A particle in a floor plan of eleven rectangles

· A B C
D E F ·
G · H ·
I J K ·

The columns are 1, 3, 1 and 1 wide, and the rows, from the top, 2, 3, 3 and 4 high. Bound the lowest eigenvalue λ of the continuum −∇² in the lettered region, with ψ = 0 on its walls. Is the five-point finite-difference eigenvalue a bound here?

Bounds are rounded outwards (lower ones down, upper ones up). Gaps and percentages come from the printed bounds.

Enlarging the region lowers λ, so the enclosing 6×12 box gives λ ≥ π²(1/36 + 1/144) ≥ 0.3426. Rounding it into a disc of the same area 51 also lowers it (Faber–Krahn), so λ ≥ 2.4048²π/51 ≥ 0.3562. Along a wall-to-wall chord of length ℓ, the kinetic energy is at least π²/ℓ² per unit probability. Summed over the axis-parallel chords through a point, 1/ℓ² is 1/144 + 1/25 = 169/3600 in B, F and K; 1/100 + 1/25 = 1/20 in D and I; 1/25 + 1/25 = 2/25 in A and E; 1/25 + 1/16 = 41/400 in J; 1/25 + 1/4 = 29/100 in C; 1/144 + 1 = 145/144 in H; and no less in G. So λ ≥ 169π²/3600 ≥ 0.4633.

The inscribed 4×5 rectangle ABEF gives λ ≤ 41π²/400 ≤ 1.012. A better trial state mixes the normalized ground states of two rectangles, each extended by zero: u₁ on ABEF (4×5, level 1.012) and u₂ on DEF (5×3, level 1.492). Where they overlap, (∫uᵢuⱼ, ∫∇uᵢ·∇uⱼ) is (0.681, 0.538) for u₁u₂. These are rounded to the safe side, and ψ = 5u₁ + u₂ has ∫ψ² ≥ 32.81 and ∫|∇ψ|² ≤ 32.172, so λ ≤ 0.9806.

Hersch's method gives each shared edge its own number p, and adds p∫ψ² over that edge to the energy on one side and −p∫ψ² on the other, which changes nothing in total. Each rectangle then separates into intervals with these Robin coefficients at their ends (∞ at walls), and λ is at least the lowest rectangle's level. The table gives each interval's two coefficients and its ground state, with rounded constants and coordinates measured within the rectangle, and adds up the exact levels, each rounded down.

rectangle | x ends: ground state | y ends: ground state | level ≥
A | (∞, 0.6): sin(0.749x) | (−0.3, ∞): sin(0.526(2−y)) | 0.560 + 0.277 = 0.837
B | (−0.6, 1.4): sinh(0.178(1−x) + 0.13) | (0.3, ∞): sin(0.940(2−y)) | −0.032 + 0.883 = 0.851
C | (−1.4, ∞): sinh(1.14(1−x)) | (∞, ∞): sin(πy/2) | −1.301 + 2.467 = 1.166
D | (∞, −1): x | (3, ∞): sin(0.945(3−y)) | 0.893
E | (1, 0.7): sin(0.620x + 0.56) | (∞, 0.3): sin(0.665y) | 0.384 + 0.442 = 0.826
F | (−0.7, ∞): sin(0.921(1−x)) | (3, −0.3): 1 + 3.00y | 0.847
G | (∞, ∞): sin(πx) | (1, −3): cosh(3.00y + 0.35) | 9.869 − 9.001 = 0.868
H | (∞, ∞): sin(πx) | (0.7, −3): cosh(3.00y + 0.24) | 9.869 − 9.001 = 0.868
I | (∞, −0.3): sin(1.35x) | (∞, −1): sinh(0.999y) | 1.829 − 0.999 = 0.830
J | (0.3, 0.5): cos(0.465x − 0.57) | (∞, ∞): sin(πy/4) | 0.216 + 0.616 = 0.832
K | (−0.5, ∞): sin(1.17(1−x)) | (∞, −0.7): sinh(0.695y) | 1.358 − 0.483 = 0.875

Hence λ ≥ 0.826, set by E. Subdividing tightens this. Each row below uses the optimal p on its grid for the lower bound, and Rayleigh–Ritz with piecewise biquadratic functions for the upper one. Graded parts grow as 1:3:5:… from both ends.

parts per side | numbers p | functions | lower | upper | gap/upper | time
1 | 12 | 24 | 0.834 | 0.900 | 7.3% | 8 ms
2 equal | 68 | 136 | 0.853 | 0.887 | 3.8% | 20 ms
4 equal | 312 | 624 | 0.866 | 0.883 | 1.9% | 40 ms
8 equal | 1328 | 2656 | 0.8738 | 0.8815 | 0.87% | 0.1 s
8 graded | 1328 | 2656 | 0.8772 | 0.8808 | 0.41% | 0.2 s
16 graded | 5472 | 10944 | 0.8795 | 0.8807 | 0.14% | 0.8 s

The certificate's 0.826 closes 87% of the gap between the chords' 0.4633 and the upper bound 0.8807.

On a box, the five-point Laplacian always underestimates λ. On this region it gives, in floating point:

spacing | inner points | eigenvalue | verdict
1/2 | 156 | 0.8891 | too high
1/3 | 387 | 0.8870 | too high
1/4 | 720 | 0.8855 | too high
1/6 | 1692 | 0.8837 | too high
1/8 | 3072 | 0.8829 | too high
1/12 | 7056 | 0.8820 | too high
1/16 | 12672 | 0.8816 | too high

So it is not a lower bound here.